Uncertainty principles compared for a sextic-plus-octic potential in three dimensions

(a) A particle in three dimensions has H = −∇² + V with V = r⁸/2 + 4r⁶ (ħ²/2m = 1). E₀ is its lowest energy. Find which inequalities for the kinetic energy T bound E₀, and how well.
(b) As in (a), with V = 4r⁸ + 4r⁶.

Bounds are rounded outwards (lower ones down, upper ones up). Gaps and percentages come from the rounded numbers as printed.

(a) The ground state has no node, so work among radial states. Here ∇²ψ = ψ″ + 2ψ′/r, with weight r².

The radial field r^q has divergence (q + 2)r^(q − 1), so Cauchy–Schwarz gives 4T⟨r^(2q)⟩ ≥ (q + 2)²⟨r^(q − 1)⟩². The power means ⟨r^k⟩^(1/k) grow with k.

Hardy, q = −1. T ≥ (1/4)⟨1/r²⟩, so H ≥ U = r⁸/2 + 4r⁶ + 1/(4r²), and
  r²(U − 5/6) = r¹⁰/2 + 4r⁸ − 5r²/6 + 1/4 = (r² − 1/3)²(r⁶/2 + 13r⁴/3 + 17r²/6 + 65/69) + (289/621)(r² − 19/34)² ≥ 0
gives E₀ ≥ 5/6 > 0.83.

Coulomb, q = 0. With s = 1/⟨1/r⟩, T ≥ 1/s², while ⟨r⁸⟩ ≥ s⁸ and ⟨r⁶⟩ ≥ s⁶. So ⟨H⟩ ≥ F = s⁸/2 + 4s⁶ + 1/s², and
  s²(F − 5/2) = s¹⁰/2 + 4s⁸ − 5s²/2 + 1 = (s² − 1/2)²(s⁶/2 + 9s⁴/2 + 35s²/8 + 87/64) + (121/64)(s² − 13/22)² ≥ 0
gives E₀ ≥ 5/2 = 2.5.

Heisenberg, q = 1. With s = √⟨r²⟩, T ≥ 9/(4s²), while ⟨r⁸⟩ ≥ s⁸ and ⟨r⁶⟩ ≥ s⁶. So ⟨H⟩ ≥ F = s⁸/2 + 4s⁶ + 9/(4s²), and
  s²(F − 37/8) = s¹⁰/2 + 4s⁸ − 37s²/8 + 9/4 = s²(s² − 2/3)²(s⁴/2 + 14s²/3 + 6) + (160/27)(s² − 315/512)² + 57/8192 ≥ 0
gives E₀ ≥ 37/8 > 4.62.

Upper bound. The mean energy of any trial state is at least E₀. The state ψ = e^(−ar²/2) has ⟨rⁿ⁺²⟩/⟨rⁿ⟩ = (n + 3)/(2a), and kinetic energy 3a/2. So ⟨H⟩ = 3a/2 + 945/(32a⁴) + 105/(2a³), which has a minimum near a = 3.37, and a = 3 gives E₀ ≤ 9/2 + 35/96 + 35/18 = 1961/288 < 6.81.

A more flexible state does better. Take ψ = (1 + 5r²/2)φ with φ = e^(−5r²/2), so that ψ′/φ = −25r³/2. Averaging over the normalized φ², ⟨rⁿ⁺²⟩/⟨rⁿ⟩ = (n + 3)/10, so ⟨r²⟩ = 3/10, ⟨r⁴⟩ = 3/20, ⟨r⁶⟩ = 21/200, ⟨r⁸⟩ = 189/2000, ⟨r¹⁰⟩ = 2079/20000 and ⟨r¹²⟩ = 27027/200000. Then
  norm = ⟨25r⁴/4 + 5r² + 1⟩ = 15/16 + 3/2 + 1 = 55/16
  kinetic = ⟨625r⁶/4⟩ = 525/32
  potential = ⟨25r¹²/8 + 55r¹⁰/2 + 41r⁸/2 + 4r⁶⟩ = 27027/64000 + 22869/8000 + 7749/4000 + 21/50 = 360843/64000
and E₀ ≤ (525/32 + 360843/64000)/(55/16) < 6.42.

So 4.62 ≤ E₀ ≤ 6.42, a gap of 28% of the zero-point energy. Numerically (uncertified) E₀ ≈ 6.342. On the same scale the lower bounds 0.83, 2.50 and 4.62 miss it by 87%, 61% and 27%, and the upper bounds 6.81 and 6.42 by 7.4% and 1.2%.

(b) Hardy, q = −1. T ≥ (1/4)⟨1/r²⟩, so H ≥ U = 4r⁸ + 4r⁶ + 1/(4r²), and
  r²(U − 11/12) = 4r¹⁰ + 4r⁸ − 11r²/12 + 1/4 = (r² − 1/3)²(4r⁶ + 20r⁴/3 + 4r² + 57/32) + (125/864)(r² − 3/5)² ≥ 0
gives E₀ ≥ 11/12 > 0.91.

Coulomb, q = 0. With s = 1/⟨1/r⟩, T ≥ 1/s², while ⟨r⁸⟩ ≥ s⁸ and ⟨r⁶⟩ ≥ s⁶. So ⟨H⟩ ≥ F = 4s⁸ + 4s⁶ + 1/s², and
  s²(F − 8/3) = 4s¹⁰ + 4s⁸ − 8s²/3 + 1 = s²(s² − 1/2)²(4s⁴ + 8s² + 7) + 5(s² − 53/120)² + 71/2880 ≥ 0
gives E₀ ≥ 8/3 > 2.66.

Heisenberg, q = 1. With s = √⟨r²⟩, T ≥ 9/(4s²), while ⟨r⁸⟩ ≥ s⁸ and ⟨r⁶⟩ ≥ s⁶. So ⟨H⟩ ≥ F = 4s⁸ + 4s⁶ + 9/(4s²), and
  s²(F − 127/25) = 4s¹⁰ + 4s⁸ − 127s²/25 + 9/4 = (s² − 3/5)²(4s⁶ + 44s⁴/5 + 228s²/25 + 15971/49125) + (14641/1965)(s² − 3237/6050)² ≥ 0
gives E₀ ≥ 127/25 = 5.08.

Upper bound. The state ψ = e^(−ar²/2) has ⟨rⁿ⁺²⟩/⟨rⁿ⟩ = (n + 3)/(2a), and kinetic energy 3a/2. So ⟨H⟩ = 3a/2 + 945/(4a⁴) + 105/(2a³), which has a minimum near a = 4.02, and a = 4 gives E₀ ≤ 6 + 945/1024 + 105/128 = 7929/1024 < 7.75.

A more flexible state does better. Take ψ = (1 + 3r²)φ with φ = e^(−3r²), so that ψ′/φ = −18r³. Averaging over the normalized φ², ⟨rⁿ⁺²⟩/⟨rⁿ⟩ = (n + 3)/12, so ⟨r²⟩ = 1/4, ⟨r⁴⟩ = 5/48, ⟨r⁶⟩ = 35/576, ⟨r⁸⟩ = 35/768, ⟨r¹⁰⟩ = 385/9216 and ⟨r¹²⟩ = 5005/110592. Then
  norm = ⟨9r⁴ + 6r² + 1⟩ = 15/16 + 3/2 + 1 = 55/16
  kinetic = ⟨324r⁶⟩ = 315/16
  potential = ⟨36r¹² + 60r¹⁰ + 28r⁸ + 4r⁶⟩ = 5005/3072 + 1925/768 + 245/192 + 35/144 = 52115/9216
and E₀ ≤ (315/16 + 52115/9216)/(55/16) = 46711/6336 < 7.38.

So 5.08 ≤ E₀ ≤ 7.38, a gap of 32% of the zero-point energy. Numerically (uncertified) E₀ ≈ 7.266. On the same scale the lower bounds 0.91, 2.66 and 5.08 miss it by 87%, 63% and 30%, and the upper bounds 7.75 and 7.38 by 6.7% and 1.6%.